Ground-state energy in 16 dimensions of jellium with the Riesz repulsion 1/r¹⁴

Identical classical particles lie in 16 dimensions at mean density 1, with the pair energy v(r) = 1/r¹⁴. A uniform neutralizing background removes the k = 0 Fourier component. Bound e₀, the infimum of the energy per particle e over all periodic configurations, with any cell and any number of particles in it.

Bounds are rounded outwards (lower ones down, upper ones up). Gaps come from the printed bounds, and shares of the slack are rounded so that they add up.

The potential is a mixture of Gaussians, v = ∫ exp(−τr²) dμ with dμ = τ⁶ dτ/Γ(7). Each is positive and has a positive transform, so it contributes at least the larger of 0 and [(π/τ)⁸ − 1]/2, before the background is subtracted. So split v at τ = π into the narrow part s = Γ(7, πr²)/(Γ(7) r¹⁴) and the wide part w, with ŵ(k) = ∫₀^π (π/τ)⁸ exp(−π²k²/τ) dμ. Poisson summation gives
e = b + ½ Σ n s(r) + ½ Σ m ŵ(k),
where n is the mean number of partners at distance r, m ≥ 0 is the Bragg intensity at |k| > 0 (1 for each reciprocal vector of a lattice), and transforms use exp(−2πik·x). Both sums are nonnegative, as in Onsager's argument, so e₀ ≥ b = [−ŝ(0) − w(0)]/2 ≈ (−4.19485 − 0.59926)/2, which rounds down to −2.39706. Here v obeys Newton's theorem, so charges can be smeared over balls of unit volume instead. Their radius is a = 1.09464, and Lieb and Narnhofer's bound is −(64/9)/a¹⁴ ≥ −2.006.

Crystals, with both sums taken over all shells and their tails bounded:
crystal | first two r (n) | ½ Σ n s | first two k (m) | ½ Σ m ŵ | e, at most
Barnes–Wall | 1.682 (4320), 2.06 (61440) | 0.3525 | 1.682 (4320), 2.06 (61440) | 0.1580 | −1.8865
D₁₆⁺ | 1.414 (480), 2 (61920) | 1.1157 | 1.414 (480), 2 (61920) | 0.3360 | −0.9453
D₁₆ | 1.354 (480), 1.915 (29152) | 2.3164 | 1.044 (32), 1.477 (480) | 0.8409 | 0.7603
D₁₆* | 1.044 (32), 1.477 (480) | 8.7770 | 1.354 (480), 1.915 (29152) | 0.6042 | 6.9842
ℤ¹⁶ | 1 (32), 1.414 (480) | 16.6027 | 1 (32), 1.414 (480) | 1.3231 | 15.5288

The sums can't both be small. For any radial Schwartz function g, Σ n g(r) − Σ m ĝ(k) = ĝ(0) − g(0), so g ≤ s and ĝ ≥ −ŵ give Cohn and Kumar's bound e₀ ≥ b + [ĝ(0) − g(0)]/2. One shell, the same in r and k, satisfies this identity for every cubic in x = πr² times e⁻ˣ if x² − 15x + 45 = 0 and n = m = eˣ/((1/4)x − 1). The larger root is x = 10.85, so r = 1.8588 and n = 30199. A cubic can thus gain at most (30199/2)(1.443×10⁻⁵ + 7.469×10⁻⁶), which rounds up to 0.331. With x = πr² and y = πk², the transform takes x, x², x³ times e⁻ˣ to 8 − y, 72 − 18y + y², 720 − 270y + 30y² − y³ times e⁻ʸ. So
g = (−0.085 + 0.0206x + 0.026x² − 0.00193x³) e⁻ˣ has
ĝ = (0.5622 + 0.0325y − 0.0319y² + 0.00193y³) e⁻ʸ.
Interval arithmetic proves both inequalities for this pair, which gains 0.3236: e₀ ≥ −2.08.

Optimized polynomials, verified in the same way. Gaps are relative to the correlation energy, 1.887, by which the upper bound undercuts the 0 of uncorrelated particles. The shells (uncertified) are the first with a weight over 0.001 in the relaxed optimum, the cheapest n, m ≥ 0 that obey Poisson's formula to that degree. No configuration need have them.
degree | r (n) | k (m) | lower bound | gap | seconds
3 | 1.859 (3.02×10⁴) | 1.859 (3.02×10⁴) | −2.067 | 9.6% | 0.04
7 | 1.778 (1.29×10⁴), 2.38 (1.06×10⁶) | 1.778 (1.29×10⁴), 2.38 (1.07×10⁶) | −1.9833 | 5.1% | 0.07
11 | 1.753 (9825), 2.288 (4.75×10⁵) | 1.753 (9825), 2.288 (4.75×10⁵) | −1.9573 | 3.8% | 0.1
19 | 1.741 (8620), 2.243 (3.16×10⁵) | 1.741 (8620), 2.243 (3.16×10⁵) | −1.9457 | 3.1% | 0.1
31 | 1.74 (8438), 2.235 (292851) | 1.739 (8438), 2.235 (292848) | −1.9447 | 3.1% | 0.3
So −1.9447 ≤ e₀ ≤ −1.8865.

On the Barnes–Wall crystal, the slack n (s − g)/2 or m (ŵ + ĝ)/2 of the last g is shared as 19.4% at r = 1.682, 27.3% at r = 2.06, 7.1% at r = 2.378, 12.9% at k = 1.682, 23.3% at k = 2.06, 6.6% at k = 2.378 and 3.4% farther out.